A lower bound worked in full for H₂BPH₂⁺ with B–H1 at 1.7 Å, (3e, 4o)

The model geometry is planar C2v, with these bond lengths in Å: B–P 1.92; B–H1, B–H2 1.19; P–H3, P–H4 1.40. Angles: H1–B–P 115°, H3–P–B 125°. From there B–H1 is set to 1.7 Å, the pieces moving rigidly. H is the Coulomb Hamiltonian of 3 electrons in the 4 natural orbitals of a ²A″ CASSCF/def2-SVP solution, with 10 inner orbitals (9 a′, 1 a″) kept full.

Orbitals (Cs labels; main atomic weights; outer means beyond the valence shells):
1 (a′): σ(B–H1); H1 1s 46%, B 2p 37%
2 (a″): P 3pπ
3 (a′): σ*(B–H1); H1 1s 54%, B 2p 27%
4 (a″): partly outer

With E_pq = Σ_σ a†_pσ a_qσ, and leaving out the constant energy of the nuclei and inner orbitals, H = Σ h_pq E_pq + ½ Σ (pq|rs)(E_pq E_rs − δ_qr E_ps). The integrals below, rounded to whole millihartrees (mEh), define this finite model, whose lower bounds say nothing about the continuum. Those not related to them by permutation symmetry are zero.
h₁₁ = −1380, h₂₂ = −1068, h₃₃ = −1005, h₄₄ = −690, h₁₃ = −14, h₂₄ = 63
(11|11) = 515, (22|22) = 414, (33|33) = 557, (44|44) = 468, (11|22) = 208, (11|33) = 518, (11|44) = 454, (22|33) = 211, (22|44) = 229, (33|44) = 459
(12|12) = 2, (13|13) = 154, (14|14) = 73, (23|23) = 2, (24|24) = 15, (34|34) = 48
(11|13) = −25, (11|24) = −36, (12|14) = −8, (12|23) = 2, (12|34) = −5, (13|22) = 38, (13|24) = −10, (13|33) = −41, (13|44) = 36, (14|23) = −6, (14|34) = 21, (22|24) = 30, (23|34) = −6, (24|33) = −36, (24|44) = −42

Enclose its lowest doublet energy E by a trial state and a certificate short enough to check.

Energy bounds are rounded outwards (lower ones down, upper ones up), and floors on eigenvalues and the certificate's constant are rounded down. Gaps come from the printed energies.

The determinant Φ with occupations |2100⟩ has E₀ = 2h₁₁ + h₂₂ + (11|11) + 2(11|22) − (12|12) = −2899. These orthogonal functions have its spin:
E₃₁²Φ/2, with coupling to Φ (13|13) = 154, lies −2h₁₁ + 2h₃₃ − (11|11) + (33|33) − 2(11|22) + 2(22|33) + (12|12) − (23|23) = 798 above it
E₄₁²Φ/2, with coupling to Φ (14|14) = 73, lies −2h₁₁ + 2h₄₄ − (11|11) + (44|44) − 2(11|22) + 2(22|44) + (12|12) − (24|24) = 1362 above it
On Φ and these, H − E₀ has the lower triangle [0; 154, 798; 73, 48, 1362]. The coefficients 1, −0.18, −0.05 give E ≤ −2899 − 32.6158/1.0349 ≤ −2930.51. Full CI, which is numerically exact, gives E ≤ −2930.767, so the correlation energy E₀ − E is 31.767 mEh.

On 3 electrons, H is a sum over pairs of K = (h + h′)/2 + v, where h and h′ act on the pair's two electrons and v is their repulsion. A doublet has on average 1.5 singlet and 1.5 triplet pairs. Each costs at least K's lowest eigenvalue for its spin (the D condition). The normalized pair 11 has 2×(−1380)/2 + 515 = −865.0, and 12 has (−1380 − 1068)/2 + 208 ± 2. Here are K's blocks, as rounded lower triangles, each with a floor on its eigenvalues that was proved by exact elimination.
Singlet 11, 13, 22, 24, 33, 44: [−865.0; −45.3, −520.5; 2.0, 2.8, −654.0; −11.3, −11.0, 87.0, −635.0; 154.0, −67.9, 2.0, −8.5, −448.0; 73.0, 29.7, 15.0, −14.8, 48.0, −222.0] ≥ −921.9
Singlet 12, 14, 23, 34: [−1014.0; −12.5, −508.0; 33.0, −15.0, −823.5; −16.0, 50.0, −10.5, −340.5] ≥ −1020.0
Triplet 12, 14, 23, 34: [−1018.0; 3.5, −654.0; −29.0, 5.0, −827.5; −4.0, 8.0, −1.5, −436.5] ≥ −1022.4
Triplet 13, 24: [−828.5; 1.0, −665.0] ≥ −828.6
So E ≥ −1.5×1020.0 − 1.5×1022.4 = −3063.6, a gap of 418% of the correlation energy.

Holes give the Q condition. The full shell has the Fock elements F₁₁ = −1380 + 515 + 2×208 − 2 + 2×518 − 154 + 2×454 − 73 = 1266, F₂₂ = −1068 + 414 + 2×208 − 2 + 2×211 − 2 + 2×229 − 15 = 623, F₃₃ = −1005 + 557 + 2×518 − 154 + 2×211 − 2 + 2×459 − 48 = 1724, F₄₄ = −690 + 468 + 2×454 − 73 + 2×229 − 15 + 2×459 − 48 = 1926, F₁₃ = 45 and F₂₄ = −79, and the energy tr(h + F) = 1396. Its 5 holes have −F for h and the same repulsion, and form 4 singlet and 6 triplet pairs.
Singlet 11, 13, 22, 24, 33, 44: [−118.0; −51.3, −75.5; 2.0, 2.8, 102.5; −11.3, −11.0, 70.4, −393.3; 154.0, −73.9, 2.0, −8.5, −305.0; 73.0, 29.7, 15.0, −31.5, 48.0, −495.0] ≥ −523.0
Singlet 12, 14, 23, 34: [−262.3; −24.3, −271.0; 28.8, −15.0, −373.8; −16.0, 45.8, −22.3, −405.5] ≥ −425.5
Triplet 12, 14, 23, 34: [−266.3; −8.3, −417.0; −24.8, 5.0, −377.8; −4.0, 3.8, 10.3, −501.5] ≥ −502.5
Triplet 13, 24: [−383.5; 1.0, −423.3] ≥ −423.4
So E ≥ 1396 − 4×523.0 − 6×502.5 = −3711.0, a gap of 2456%.

Subtracting squares first does better. Let γ_pq = ⟨E_pq⟩ and Γ_pq,rs = Σ_στ ⟨a†_pσ a†_qτ a_sτ a_rσ⟩ = Γ_qp,sr = Γ_rs,pq in a real state, so that ⟨H⟩ = Σ h_pq γ_pq + ½ Σ (pr|qs) Γ_pq,rs. ‖B‖² is ⟨B†B⟩ summed over any spin components, P†_pq = a†_p↑a†_q↓ + a†_q↑a†_p↓ (one term if p = q), and σ_pq = a†_p σ a_q with Pauli's matrices.
s₁ = ‖P†₁₁ + 0.18P†₃₃ + 0.05P†₄₄ + 0.01P†₂₂‖² = 1.035 − γ₁₁ − 0.0001γ₂₂ − 0.0324γ₃₃ − 0.0025γ₄₄ + 0.5Γ₁₁,₁₁ + 0.00005Γ₂₂,₂₂ + 0.0162Γ₃₃,₃₃ + 0.00125Γ₄₄,₄₄ + 0.01Γ₁₁,₂₂ + 0.18Γ₁₁,₃₃ + 0.05Γ₁₁,₄₄ + 0.0018Γ₂₂,₃₃ + 0.0005Γ₂₂,₄₄ + 0.009Γ₃₃,₄₄
s₂ = ‖σ₁₃ + 0.84σ₁₁ − 0.18σ₃₁ − 0.03σ₂₂‖² = 2.214γ₁₁ + 0.0027γ₂₂ + 3γ₃₃ + 5.04γ₁₃ − 2.1168Γ₁₁,₁₁ + 0.0504Γ₁₂,₁₂ + 0.1008Γ₁₂,₂₁ − 2.0648Γ₁₃,₁₃ − 1.0324Γ₁₃,₃₁ − 0.0027Γ₂₂,₂₂ − 4.1328Γ₁₁,₁₃ + 1.08Γ₁₁,₃₃ + 0.0984Γ₁₂,₂₃ + 0.0492Γ₁₂,₃₂
s₃ = ‖P†₂₂ − 0.01P†₁₁‖² = 1.0001 − 0.0001γ₁₁ − γ₂₂ + 0.00005Γ₁₁,₁₁ + 0.5Γ₂₂,₂₂ − 0.01Γ₁₁,₂₂
s₄ = ‖E₁₄ + 0.06E₄₁ − 0.02E₂₁‖² = 0.004γ₁₁ + γ₄₄ + 0.0004Γ₁₂,₂₁ + 1.0036Γ₁₄,₄₁ − 0.04Γ₁₁,₂₄ + 0.12Γ₁₁,₄₄ − 0.0024Γ₁₂,₄₁

In ⟨H⟩ − 372.7s₁ − 23.5s₂ − 55.1s₃ − 204.4s₄, these coefficients change:
constant: −1.035×372.7 − 1.0001×55.1 ≥ −440.86
γ₁₁: −1380 + 372.7 − 2.214×23.5 + 0.0001×55.1 − 0.004×204.4 ≈ −1060.14
γ₂₂: −1068 + 0.0001×372.7 − 0.0027×23.5 + 55.1 ≈ −1012.93
γ₃₃: −1005 + 0.0324×372.7 − 3×23.5 ≈ −1063.42
γ₄₄: −690 + 0.0025×372.7 − 204.4 ≈ −893.47
γ₁₃: −28 − 5.04×23.5 = −146.44
Γ₁₁,₁₁: 257.5 − 0.5×372.7 + 2.1168×23.5 − 0.00005×55.1 ≈ 120.89
Γ₁₂,₁₂: 208 − 0.0504×23.5 ≈ 206.82
Γ₁₂,₂₁: 2 − 0.1008×23.5 − 0.0004×204.4 ≈ −0.45
Γ₁₃,₁₃: 518 + 2.0648×23.5 ≈ 566.52
Γ₁₃,₃₁: 154 + 1.0324×23.5 ≈ 178.26
Γ₁₄,₄₁: 73 − 1.0036×204.4 ≈ −132.14
Γ₂₂,₂₂: 207 − 0.00005×372.7 + 0.0027×23.5 − 0.5×55.1 ≈ 179.49
Γ₃₃,₃₃: 278.5 − 0.0162×372.7 ≈ 272.46
Γ₄₄,₄₄: 234 − 0.00125×372.7 ≈ 233.53
Γ₁₁,₁₃: −50 + 4.1328×23.5 ≈ 47.12
Γ₁₁,₂₂: 2 − 0.01×372.7 + 0.01×55.1 ≈ −1.18
Γ₁₁,₂₄: −16 + 0.04×204.4 ≈ −7.82
Γ₁₁,₃₃: 154 − 0.18×372.7 − 1.08×23.5 ≈ 61.53
Γ₁₁,₄₄: 73 − 0.05×372.7 − 0.12×204.4 ≈ 29.84
Γ₁₂,₂₃: 4 − 0.0984×23.5 ≈ 1.69
Γ₁₂,₃₂: 76 − 0.0492×23.5 ≈ 74.84
Γ₁₂,₄₁: −16 + 0.0024×204.4 ≈ −15.51
Γ₂₂,₃₃: 2 − 0.0018×372.7 ≈ 1.33
Γ₂₂,₄₄: 15 − 0.0005×372.7 ≈ 14.81
Γ₃₃,₄₄: 48 − 0.009×372.7 ≈ 44.65
Sharing each, unrounded, among its equal moments gives new integrals, and a new K.
Singlet 11, 13, 22, 24, 33, 44: [−818.36; −18.45, −317.00; −1.18, 2.83, −653.94; −5.53, −11.00, 86.97, −709.20; 61.53, −109.76, 1.33, −8.49, −518.50; 29.84, 29.70, 14.81, −14.85, 44.65, −426.40] ≥ −831.65
Singlet 12, 14, 23, 34: [−830.17; −12.25, −654.94; 1.66, −15.00, −825.18; −16.00, 20.39, −10.50, −471.45] ≥ −831.63
Triplet 12, 14, 23, 34: [−829.27; 3.25, −390.67; 0.03, 5.00, −829.18; −4.00, −21.61, −1.50, −567.45] ≥ −829.36
Triplet 13, 24: [−673.52; 1.00, −739.20] ≥ −739.22
So E ≥ −440.86 − 1.5×831.65 − 1.5×829.36 ≥ −2932.38, a gap of 5.1%, and with the short trial state −2932.38 ≤ E ≤ −2930.51.

What each square buys, with the weights optimized afresh each time:
square | E ≥ with those up to it | E ≥ with all but it
s₁ | −2963.9 | −2956.2
s₂ | −2954.5 | −2959.4
s₃ | −2933.1 | −2954.5
s₄ | −2932.4 | −2933.1

A semidefinite program over all squares of aa, a†a† and a†a (DQG) certifies −2930.953 (a gap of 0.59%, in 0.02 s). Adding T1 and T2′, the sums of two squares of cubic operators whose three-electron terms cancel, gives −2930.768 (exact but for rounding).